Is there a complete gap above band 3 of a hexagonal lattice with plane group p3m1?

An atom in the infinite continuum has H = −∇² + V with

V = [cos x + cos y + cos(x − y)] + 0.8 [sin x − sin y − sin(x − y)] − 0.6 [cos 2x + cos 2y + cos(2x − 2y)].

The coordinates are the phases bᵢ·r of the cell's reciprocal basis, so ∇² = ∂x² + ∂x∂y + ∂y², with energies in units of ħ²b₁²/2m. Reciprocal vectors G = (h, j) have integer entries, and |G|² = h² + hj + j². Bound Δ = min E₄(k) − max E₃(k), over the whole Brillouin zone of the primitive cell.

Bounds are rounded outwards (lower ones down, upper ones up), and squared distances are rounded up. Percentages and bounds on Δ come from the printed numbers, unless marked “before rounding” or “by slope”.

Term by term V ≥ −(1×3 + 0.8×3 + 0.6×3) = −7.2, and subdividing the cell proves V ≥ v = −3.23. Treated as separate oscillators (uncertified), the wells give Δ ≈ 2.1.

well at (in units of π) | per primitive cell | V | curvatures κ | quanta √(2κ) | lowest level
(1.09, 0.18) | 3 | −3.22 | 2.26, 4.83 | 2.13, 3.11 | −0.60
(0, 0) | 1 | 1.20 | 2.10, 2.10 | 2.05, 2.05 | 3.25

Symmetry and time reversal leave 1/12 of the zone, a triangle with corners Γ = (0, 0), M = (1/2, 0) and K = (1/3, 1/3), where |k|² ≤ 1/3. Plane waves up to a cutoff give upper bounds. On the rest H(k) ≥ d(G) = (|G| − |k|max)² − 3.23. If every d exceeds 0.8, subtracting Σ V|G⟩⟨G|V/(d − 0.8) over them (Schur) gives a lower matrix, whose levels below 0.8 are lower bounds at every k. Where a coarse search puts the edges, the two matrices give:

G² up to | waves | least d | E₃ at Γ | E₄ at Γ
3 | 13 | (√4 − 0.577)² − 3.23 ≈ −1.2 | ≤ −0.40, no lower bound | ≤ 0.96, no lower bound
4 | 19 | (√7 − 0.577)² − 3.23 ≈ 1.0 | [−3.48, −0.55] | [−3.21, 0.45]
13 | 55 | (√16 − 0.577)² − 3.23 ≈ 8.5 | [−0.6212, −0.6198] | [0.4156, 0.4192]
27 | 97 | (√28 − 0.577)² − 3.23 ≈ 19.0 | [−0.62048, −0.62046] | [0.41738, 0.41740]

With 97 waves, the symmetry points and corners show that Δ ≤ 0.42 + 0.63 = 1.05:

k | levels for V = 0 | lower bands, roughly | E₃ | E₄
Γ | 0, 1 (×6) | −1.7, −0.6 | [−0.63, −0.62] | [0.41, 0.42]
M | 1/4 (×2), 3/4 (×2) | −1.7, −0.7 | [−0.63, −0.62] | [0.61, 0.62]
K | 1/3 (×3), 4/3 (×3) | −1.7, −0.7 | [−0.63, −0.62] | [0.66, 0.67]

In between, use that H(k) − |k|² is affine in k. Cut the domain into six cells and freeze the three lowest states of each centre. Their top Ritz value is at least E₃ and convex in k, so the corners prove E₃ ≤ −0.58:

corners | top Ritz value there
Γ, (1/4, 0), (1/12, 1/12) | −0.58, −0.60, −0.61
(1/12, 1/12), (1/4, 0), (1/6, 1/6) | −0.61, −0.60, −0.61
(1/6, 1/6), (1/3, 1/12), K | −0.60, −0.60, −0.58
(1/4, 0), M, (1/6, 1/6) | −0.61, −0.59, −0.59
(1/3, 1/12), (5/12, 1/6), K | −0.60, −0.62, −0.60
(1/3, 1/12), M, (5/12, 1/6) | −0.61, −0.61, −0.61

For E₄, cut the domain afresh, and in each cell add to the lower matrix a large multiple of the projector on the centre's three lowest states. That has rank three, so the least eigenvalue μ is still at most E₄. For any point c, μ − |k − c|² is concave in k, so its least value at the corners bounds the whole cell. With rounded entries this gives E₄ ≥ 0.41:

corners | μ there | c | squared distance to c | least difference
Γ, (1/8, 0), (1/24, 1/24) | 0.41, 0.43, 0.42 | Γ | 0, 0.02, 0.01 | 0.41
(1/24, 1/24), (1/8, 0), (1/12, 1/12) | 0.42, 0.43, 0.44 | (1/24, 1/24) | 0, 0.01, 0.01 | 0.42
(1/12, 1/12), (1/4, 0), (1/6, 1/6) | 0.44, 0.49, 0.52 | (1/12, 1/12) | 0, 0.03, 0.03 | 0.44
(1/8, 0), (1/4, 0), (1/12, 1/12) | 0.43, 0.49, 0.44 | (1/8, 0) | 0, 0.02, 0.01 | 0.43
(1/6, 1/6), M, K | 0.50, 0.57, 0.63 | (0.19, 0.15) | 0.01, 0.08, 0.09 | 0.49
(1/4, 0), M, (1/6, 1/6) | 0.49, 0.59, 0.51 | (1/4, 0) | 0, 0.07, 0.03 | 0.48

Conversely, E₃ ≥ −0.62048 at Γ and E₄ ≤ 0.41740 there too, so Δ ≤ 1.03788. The slack is the distance to that, as a share of its size. Now bisect the worst cell repeatedly, each half keeping its parent's bound if that is better. Here the corner values and distances aren't rounded. For comparison, the last column uses only that √(E + 3.23) has slope at most 1 in k, with at least as many cells.

cells | max E₃ ≤ | min E₄ ≥ | Δ ≥ | slack | time | Δ ≥, by slope
1 + 1 | −0.40 | 0.28 | 0.68 | 34% | 17 ms | −1.28
6 + 6 | −0.584 | 0.411 | 0.995 | 4.1% | 0.1 s | 0.05
24 + 24 | −0.6142 | 0.4173 | 1.0315 | 0.61% | 0.6 s | 0.60
100 + 24 | −0.62031 | 0.41738 | 1.03769 | 0.018% | 1.1 s | 0.85

So 1.03769 ≤ Δ ≤ 1.03788, and the gap is complete. Before rounding, the cutoff's uncertainty in the two levels behind the upper bound makes up 9.3% of this interval. Discarding the cells whose bounds rule them out puts the minimum within 0.0046 of Γ, up to symmetry. The oscillator estimate is about 2.0 times the gap.

The same proof at other depths gives:

V scaled by | max E₃ | min E₄ | Δ
0.25 | [0.71, 0.72] | [0.82, 0.83] | [0.10, 0.12]
0.5 | [0.33, 0.34] | [0.75, 0.76] | [0.41, 0.43]
0.75 | [−0.12, −0.11] | [0.64, 0.65] | [0.75, 0.77]
1 | [−0.62048, −0.62031] | [0.41738, 0.41740] | [1.03769, 1.03788]